The scattering length of the potential (e^(−r) + 8e^(−10r))/r in the s wave, bounded by its Born series

In the continuum in three dimensions, H = −∇² + g v(r) (ħ = 1, mass ½), with v(r) = (e^(−r) + 8e^(−10r))/r. At zero energy and ℓ = 0 the radial function R approaches 1 − a/r. How tightly do N Born terms confine a at g = −0.67 and g = 30, and what changes with ℓ = 1?

Bounds are rounded outwards (lower ones down, upper ones up), as is the limit on the eigenvalues x, but coefficients in formulas go to the nearest. Percentages, except shares of μ, come from the printed numbers.

In the Born series a = m₀g − m₁g² + m₂g³ − …, each order inserts v and the zero-energy Green function 1/max(r, s) once more. Piecewise Taylor polynomials enclose these nested integrals in 0.4 s:

m₀ = ∫ r² v dr = 1.08
m₁ ≈ 0.6774545, m₂ ≈ 0.5365373, m₃ ≈ 0.4562557, m₄ ≈ 0.3980633, m₅ ≈ 0.3506541, m₆ ≈ 0.3100268

These are moments of a positive measure μ on the eigenvalues x of the Birman–Schwinger kernel K = √v (−∇²)⁻¹ √v, and a = ∫ g dμ/(1 + gx). Here Tr K = 9/5 = 1.8 and Tr K² ≈ 0.94215, which exceeds each x², so 0 < x < 1/1.03. For g > −1.03, Jensen's inequality for dμ shows that 1.08000g/(1 + 0.627273g) is below a for repulsion and above it for attraction. For x dμ it gives a ≤ 1.08000g − 0.677455g²/(1 + 0.791990g). For (1 − 1.03x)dμ, whose mean is (m₁ − 1.03m₂)/(m₀ − 1.03m₁) ≈ 0.326567, it gives a ≥ 0.575951g/(1 + 0.326567g) + 0.504049g/(1 + 100g/103). With m₀m₂ − m₁² ≈ 0.12052, m₀m₃ − m₁m₂ ≈ 0.12928 and m₁m₃ − m₂² ≈ 0.021220, the two-point Gauss rule sharpens the first formula to (1.08000g + 0.481057g²)/(1 + 1.07270g + 0.176079g²). Decimals are shown rounded, while these formulas, the Born sums and the bounds use unrounded ones. The tables use such rules for N moments, fixing nodes at the ends of the range as needed (Radau, Lobatto), and gaps are relative to a as found by direct integration.

At g = −0.67 the sector has no bound state, since 0.67 < 1.03:
N | Born sum | lower | upper | gap
1 | −0.7236 | −2.08 | −0.72 | 96%
2 | −1.028 | −1.60 | −1.24 | 25%
3 | −1.189 | −1.461 | −1.371 | 6.4%
4 | −1.281 | −1.432 | −1.4088 | 1.6%
5 | −1.335 | −1.4167 | −1.41237 | 0.31%
6 | −1.366 | −1.41317 | −1.412689 | 0.034%
7 | −1.385 | −1.412722 | −1.41270126 | 0.0015%
Direct integration (uncertified) gives −1.41270180, so the four-term sum misses by 9.3% and the Gauss rule by 0.28%.

At g = 30 the series diverges, its radius being below m₀/m₁ ≈ 1.594:
N | Born sum | lower | upper | gap
1 | 32.40 | 1.07 | 32.4 | 1030%
2 | −577.3 | 1.63 | 12.17 | 347%
3 | 13910 | 2.10 | 7.78 | 187%
4 | −355700 | 2.42 | 5.78 | 111%
5 | 9317000 | 2.51 | 3.92 | 46%
6 | −2.463×10⁸ | 2.86 | 3.79 | 31%
7 | 6.534×10⁹ | 2.88 | 3.19 | 10%
Direct integration (uncertified) gives 3.04, so the upper bound has 82% of the slack at N = 4.

With ℓ = 1, R approaches r − a/r²:
m₀ = ∫ r⁴ v dr/3 = 2.0016
m₁ ≈ 0.08418807, m₂ ≈ 0.006869722, m₃ ≈ 0.0006977971
Now Tr K = 3/5 = 0.6 and Tr K³ ≈ 0.0041719, so 0 < x < 1/6.2. For g > −6.2, 1.79197g/(1 + 0.0281122g) + 0.209634g/(1 + 5g/31) ≤ a ≤ 2.00160g − 0.0841881g²/(1 + 0.0815997g). At g = −0.67 that is −1.381138 ≤ a ≤ −1.381049, around the integrated −1.38108235, a gap of 0.0064% instead of 6.4%. The Gauss rule (2.00160g + 0.161659g²)/(1 + 0.122825g + 0.00173397g²) gives a ≤ −1.38108152. Numerically, the largest x is 1/7.163 instead of 1/1.128, and its share of μ 5.9% instead of 59%.